Uncertainty principles compared for a three-term power-law potential in four dimensions

(a) A particle in four dimensions has H = −∇² + V with V = r/4 − 16/r + 8/r² (ħ²/2m = 1). E₀ is its lowest energy. Find which inequalities for the kinetic energy T bound E₀, and how well.
(b) As in (a), with V = r − 16/r + 8/r².
(c) As in (a), with V = 4r − 16/r + 8/r².

Bounds are rounded outwards (lower ones down, upper ones up). Gaps and percentages come from the rounded numbers as printed.

(a) The ground state has no node, so work among radial states. Here ∇²ψ = ψ″ + 3ψ′/r, with weight r³.

The radial field r^q has divergence (q + 3)r^(q − 1), so Cauchy–Schwarz gives 4T⟨r^(2q)⟩ ≥ (q + 3)²⟨r^(q − 1)⟩². The power means ⟨r^k⟩^(1/k) grow with k.

Hardy, q = −1. T ≥ ⟨1/r²⟩, so H ≥ U = r/4 − 16/r + 9/r², and
  r²(U + 55/8) = r³/4 + 55r²/8 − 16r + 9 = (r − 1)²(r/4 + 23/8) + (9/2)(r − 7/6)² ≥ 0
gives E₀ ≥ −55/8 = −6.875.

Coulomb, q = 0. With s = 1/⟨1/r⟩, T ≥ 9/(4s²), while ⟨r⟩ ≥ s, ⟨1/r⟩ = 1/s and ⟨1/r²⟩ ≥ 1/s². So ⟨H⟩ ≥ F = s/4 − 16/s + 41/(4s²), and
  s²(F + 89/15) = s³/4 + 89s²/15 − 16s + 41/4 = (s − 5/4)²(s/4 + 787/120) + s/192 + 1/384 ≥ 0
gives E₀ ≥ −89/15 > −5.9334.

Heisenberg, q = 1. With s = √⟨r²⟩, T ≥ 4/s². But ⟨r⟩ ≤ s and ⟨1/r⟩ ≥ 1/s point the wrong way for r/4 and −16/r, so the minimum of s/4 − 16/s + 12/s², about −4.965, is not shown to be a bound.

Sharing T. A share α holds off the attraction, as αT − 16⟨1/r⟩ ≥ −256/(9α) by q = 0, and the rest uses q = 1/2, with s = ⟨r⟩ and T ≥ 49/(16s²). The best share is near 1. For α = 11/12 the rest is at least F = s/4 + 1585/(192s²), and
  s²(F − 3/2) = s³/4 − 3s²/2 + 1585/192 = (s − 4)²(s/4 + 1/2) + 49/192 ≥ 0
gives E₀ ≥ −1024/33 + 3/2 = −1949/66 > −29.5304.

Upper bound. The mean energy of any trial state is at least E₀. Take ψ = φ = r² e^(−7r/3), so that ψ′/φ = 2/r − 7/3. Averaging over the normalized φ², ⟨rⁿ⁺¹⟩/⟨rⁿ⟩ = 3(n + 8)/14, so ⟨1/r²⟩ = 14/27, ⟨1/r⟩ = 2/3 and ⟨r⟩ = 12/7. Then
  kinetic = ⟨49/9 − 28/(3r) + 4/r²⟩ = 49/9 − 56/9 + 56/27 = 35/27
  potential = ⟨r/4 − 16/r + 8/r²⟩ = 3/7 − 32/3 + 112/27 = −1151/189
and E₀ ≤ 35/27 − 1151/189 = −302/63 < −4.7936.

So −5.9334 ≤ E₀ ≤ −4.7936, a gap of 39% of the zero-point energy (2.96). Numerically (uncertified) E₀ ≈ −4.79640. On the same scale the lower bounds −6.8750, −5.9334 and −29.5304 miss it by 70%, 38% and 836%, and the upper by 0.095%.

(b) Hardy, q = −1. T ≥ ⟨1/r²⟩, so H ≥ U = r − 16/r + 9/r², and
  r²(U + 181/30) = r³ + 181r²/30 − 16r + 9 = (r − 1)²(r + 3/2) + (98/15)(r − 15/14)² ≥ 0
gives E₀ ≥ −181/30 > −6.034.

Coulomb, q = 0. With s = 1/⟨1/r⟩, T ≥ 9/(4s²), while ⟨r⟩ ≥ s, ⟨1/r⟩ = 1/s and ⟨1/r²⟩ ≥ 1/s². So ⟨H⟩ ≥ F = s − 16/s + 41/(4s²), and
  s²(F + 201/40) = s³ + 201s²/40 − 16s + 41/4 = (s − 5/4)²(s + 107/280) + (50/7)(s − 93/80)² ≥ 0
gives E₀ ≥ −201/40 = −5.025.

Heisenberg, q = 1. With s = √⟨r²⟩, T ≥ 4/s². But ⟨r⟩ ≤ s and ⟨1/r⟩ ≥ 1/s point the wrong way for r and −16/r, so the minimum of s − 16/s + 12/s², about −3.918, is not shown to be a bound.

Sharing T. A share α holds off the attraction, as αT − 16⟨1/r⟩ ≥ −256/(9α) by q = 0, and the rest uses q = 1/2, with s = ⟨r⟩ and T ≥ 49/(16s²). The best share is near 1. For α = 15/16 the rest is at least F = s + 2097/(256s²), and
  s²(F − 19/5) = s³ − 19s²/5 + 2097/256 = s(s − 5/2)² + (6/5)(s − 125/48)² + 41/768 ≥ 0
gives E₀ ≥ −4096/135 + 19/5 = −3583/135 > −26.541.

Upper bound. Take ψ = φ = r^(5/2) e^(−3r), so that ψ′/φ = 5/(2r) − 3. Averaging over the normalized φ², ⟨rⁿ⁺¹⟩/⟨rⁿ⟩ = (n + 9)/6, so ⟨1/r²⟩ = 9/14, ⟨1/r⟩ = 3/4 and ⟨r⟩ = 3/2. Then
  kinetic = ⟨9 − 15/r + 25/(4r²)⟩ = 9 − 45/4 + 225/56 = 99/56
  potential = ⟨r − 16/r + 8/r²⟩ = 3/2 − 12 + 36/7 = −75/14
and E₀ ≤ 99/56 − 75/14 = −201/56 < −3.589.

So −5.025 ≤ E₀ ≤ −3.589, a gap of 42% of the zero-point energy (3.43). Numerically (uncertified) E₀ ≈ −3.5973. On the same scale the lower bounds −6.034, −5.025 and −26.541 miss it by 71%, 42% and 669%, and the upper by 0.24%.

(c) Hardy, q = −1. T ≥ ⟨1/r²⟩, so H ≥ U = 4r − 16/r + 9/r², and
  r²(U + 25/8) = 4r³ + 25r²/8 − 16r + 9 = (r − 1)²(4r + 1) + (81/8)(r − 8/9)² ≥ 0
gives E₀ ≥ −25/8 = −3.125.

Coulomb, q = 0. With s = 1/⟨1/r⟩, T ≥ 9/(4s²), while ⟨r⟩ ≥ s, ⟨1/r⟩ = 1/s and ⟨1/r²⟩ ≥ 1/s². So ⟨H⟩ ≥ F = 4s − 16/s + 41/(4s²), and
  s²(F + 9/5) = 4s³ + 9s²/5 − 16s + 41/4 = (s − 1)²(4s + 9) + (4/5)(s − 5/4)² ≥ 0
gives E₀ ≥ −9/5 = −1.8.

Heisenberg, q = 1. With s = √⟨r²⟩, T ≥ 4/s². But ⟨r⟩ ≤ s and ⟨1/r⟩ ≥ 1/s point the wrong way for 4r and −16/r, so the minimum of 4s − 16/s + 12/s², about −0.2418, is not shown to be a bound.

Sharing T. A share α holds off the attraction, as αT − 16⟨1/r⟩ ≥ −256/(9α) by q = 0, and the rest uses q = 1/2, with s = ⟨r⟩ and T ≥ 49/(16s²). The best share is near 1. For α = 15/16 the rest is at least F = 4s + 2097/(256s²), and
  s²(F − 115/12) = 4s³ − 115s²/12 + 2097/256 = (s − 13/8)²(4s + 147/76) + (169/114)(s − 75/52)² ≥ 0
gives E₀ ≥ −4096/135 + 115/12 = −11209/540 > −20.758.

Upper bound. Take ψ = φ = r³ e^(−4r), so that ψ′/φ = 3/r − 4. Averaging over the normalized φ², ⟨rⁿ⁺¹⟩/⟨rⁿ⟩ = (n + 10)/8, so ⟨1/r²⟩ = 8/9, ⟨1/r⟩ = 8/9 and ⟨r⟩ = 5/4. Then
  kinetic = ⟨16 − 24/r + 9/r²⟩ = 16 − 64/3 + 8 = 8/3
  potential = ⟨4r − 16/r + 8/r²⟩ = 5 − 128/9 + 64/9 = −19/9
and E₀ ≤ 8/3 − 19/9 = 5/9 < 0.556.

So −1.800 ≤ E₀ ≤ 0.556, a gap of 48% of the zero-point energy (4.88). Numerically (uncertified) E₀ ≈ 0.5338. On the same scale the lower bounds −3.125, −1.800 and −20.758 miss it by 75%, 48% and 436%, and the upper by 0.45%.